Freezing one spin at a time: a lower bound for a C₁₄H₁₄ dianion with one hexagon in the Hubbard model

The neutral parent is C₁₄H₁₄, with the SMILES [CH2]C([CH2])=CC1=CC(=C)C=C(C=C)C1=C. Its 14 carbons, numbered in that order, have one π orbital each, and the 14 bonds are 1–2–3, 4–5–6–7–8, 9–10–11–12, 13–14, 2–4, 5–13, 7–9 and 10–13. The Hamiltonian is H = −t Σ hᵢⱼ + U Σ nᵢ↑nᵢ↓, where hᵢⱼ = Σσ (c†ᵢσ cⱼσ + h.c.) hops along a bond. Here t = 1 and U = 4, so energies are in units of t.

We bound E₀, the lowest energy of this finite lattice model with 16 π electrons, from below using only 14×14 matrices.

Bounds are rounded outwards (lower ones down, upper ones up), unless marked “about”. Gaps and percentages come from the printed numbers.

The Hückel levels are ±2.353, ±1.838, ±1.573, ±1.352, ±0.808, ±0.356 and 0 (twice), so 16 free electrons close a shell below a gap of 0.356. Minimizing the one-body part and the interaction separately gives about −8.56. From above, the best determinant found, which breaks spin symmetry with |n↑ − n↓| up to 0.88, gives −0.118 and a matrix-product state of bond dimension 200 gives E₀ ≤ −1.831, a correlation energy of 1.713.

Every multiplet has a state with eight electrons of each spin. Write H = H↑ + H↓, where H↑ has the up spins' one-body terms and half of the interaction. The down electrons don't move in H↑ (a Falicov–Kimball model), so its minimum is found by freezing them on eight atoms, raising those by 2, and filling the lowest eight levels. H↓ has the same minimum. There are 3,003 patterns, in 2,211 symmetry classes, and all were bounded in interval arithmetic in 0.2 s. These are the lowest eight and the highest two. A bond is cut if just one of its ends holds a frozen electron.

frozen on | equivalent patterns | bonds cut | moving electrons there | energy ≥
{2, 5, 7, 10, 11, 12, 13, 14} | 1 | 9 | 2.72 | −1.8535
{2, 5, 7, 9, 10, 11, 13, 14} | 1 | 8 | 2.71 | −1.7946
{2, 5, 7, 9, 10, 12, 13, 14} | 1 | 9 | 2.74 | −1.7743
{2, 5, 6, 7, 10, 12, 13, 14} | 1 | 9 | 2.73 | −1.7632
{2, 5, 6, 7, 8, 9, 11, 13} | 1 | 9 | 2.71 | −1.7375
{2, 5, 7, 9, 10, 11, 12, 14} | 1 | 10 | 2.78 | −1.7357
{2, 5, 7, 8, 9, 10, 11, 13} | 1 | 8 | 2.71 | −1.7345
{2, 4, 5, 7, 10, 12, 13, 14} | 1 | 9 | 2.73 | −1.7300
{1, 3, 4, 6, 8, 11, 12, 14} | 1 | 9 | not unique | −0.2491
{1, 3, 4, 6, 8, 9, 12, 14} | 1 | 11 | 3.27 | −0.1118

With {2, 5, 7, 10, 11, 12, 13, 14} frozen, the filled levels are −1.338, −1.058, −0.527, −0.325, 0 (twice), 0.467 and 0.927, and the next is 2.067. Before rounding, the filled levels add up to the table's first energy, so E₀ ≥ 2×(−1.8535) = −3.7070. That closes 72% of the distance from −8.56 to the upper bound and leaves 110% of the correlation energy.

Nothing yet makes the frozen and the moving electrons share one density, as the two spins do at Sᶻ = 0 in any multiplet. Adding Σ wᵢ(nᵢ↑ − nᵢ↓) to H↑ and subtracting it from H↓ leaves H unchanged, and keeps the halves mirror images. A moving electron now pays wᵢ and a frozen one −wᵢ. The table gives mean densities per spin and atom for the pattern above, each rounded on its own, and tuned values of w, with w₁ = 0.

equivalent atoms | frozen | moving | trial state | w
1, 3 | 0 | 0.91 | 0.54 | 0
2 | 1 | 0.24 | 0.56 | −0.24
4 | 0 | 0.85 | 0.63 | −0.08
5 | 1 | 0.26 | 0.58 | −0.21
6 | 0 | 0.84 | 0.60 | −0.11
7 | 1 | 0.25 | 0.57 | −0.23
8 | 0 | 0.91 | 0.56 | −0.01
9 | 0 | 0.85 | 0.58 | −0.12
10 | 1 | 0.32 | 0.60 | −0.2
11 | 1 | 0.51 | 0.55 | −0.17
12 | 1 | 0.36 | 0.55 | −0.06
13 | 1 | 0.52 | 0.57 | −0.21
14 | 1 | 0.26 | 0.57 | −0.03

lowest patterns now | bonds cut | filled levels' sum ≥ | Σw over the pattern | energy ≥
{1, 3, 5, 6, 7, 9, 10, 12} | 8 | −2.2292 | −0.93 | −1.2992
{1, 3, 4, 5, 7, 11, 13, 14} | 10 | −2.2291 | −0.93 | −1.2991
{1, 4, 6, 9, 11, 12, 13, 14} | 10 | −2.0739 | −0.78 | −1.2939
{1, 4, 5, 6, 7, 8, 10, 14} | 8 | −2.1634 | −0.87 | −1.2934
{1, 3, 4, 5, 7, 10, 13, 14} | 9 | −2.2529 | −0.96 | −1.2929
{1, 2, 3, 4, 5, 7, 10, 14} | 9 | −2.2823 | −0.99 | −1.2923

So E₀ ≥ 2×(−1.2992) = −2.5984, and the gap shrinks by 59%, to 45% of the correlation energy. For other U and electron numbers N the same steps give:

U | N | a lowest pattern at w = 0 | bonds cut | E₀ ≥ | with tuned w | E₀ ≤ (determinant)
−4 | 16 | {1, 3, 4, 6, 8, 9, 11, 13} | 14 | −41.086 | −40.630 | −38.439
0.5 | 16 | {2, 5, 7, 10, 11, 12, 13, 14} | 9 | −14.631 | −14.310 | −14.205
2 | 16 | {2, 5, 7, 10, 11, 12, 13, 14} | 9 | −9.527 | −8.636 | −7.463
8 | 16 | {2, 5, 7, 10, 11, 12, 13, 14} | 9 | 6.285 | 7.294 | 10.502
16 | 16 | {2, 4, 5, 6, 9, 10, 11, 13} | 6 | 23.637 | 24.309 | 27.532
4 | 14 | {2, 4, 6, 8, 9, 11, 13} | 13 | −8.800 | −8.800 | −6.439
4 | 18 | {2, 5, 6, 7, 9, 10, 11, 12, 13} | 6 | 2.679 | 4.385 | 6.683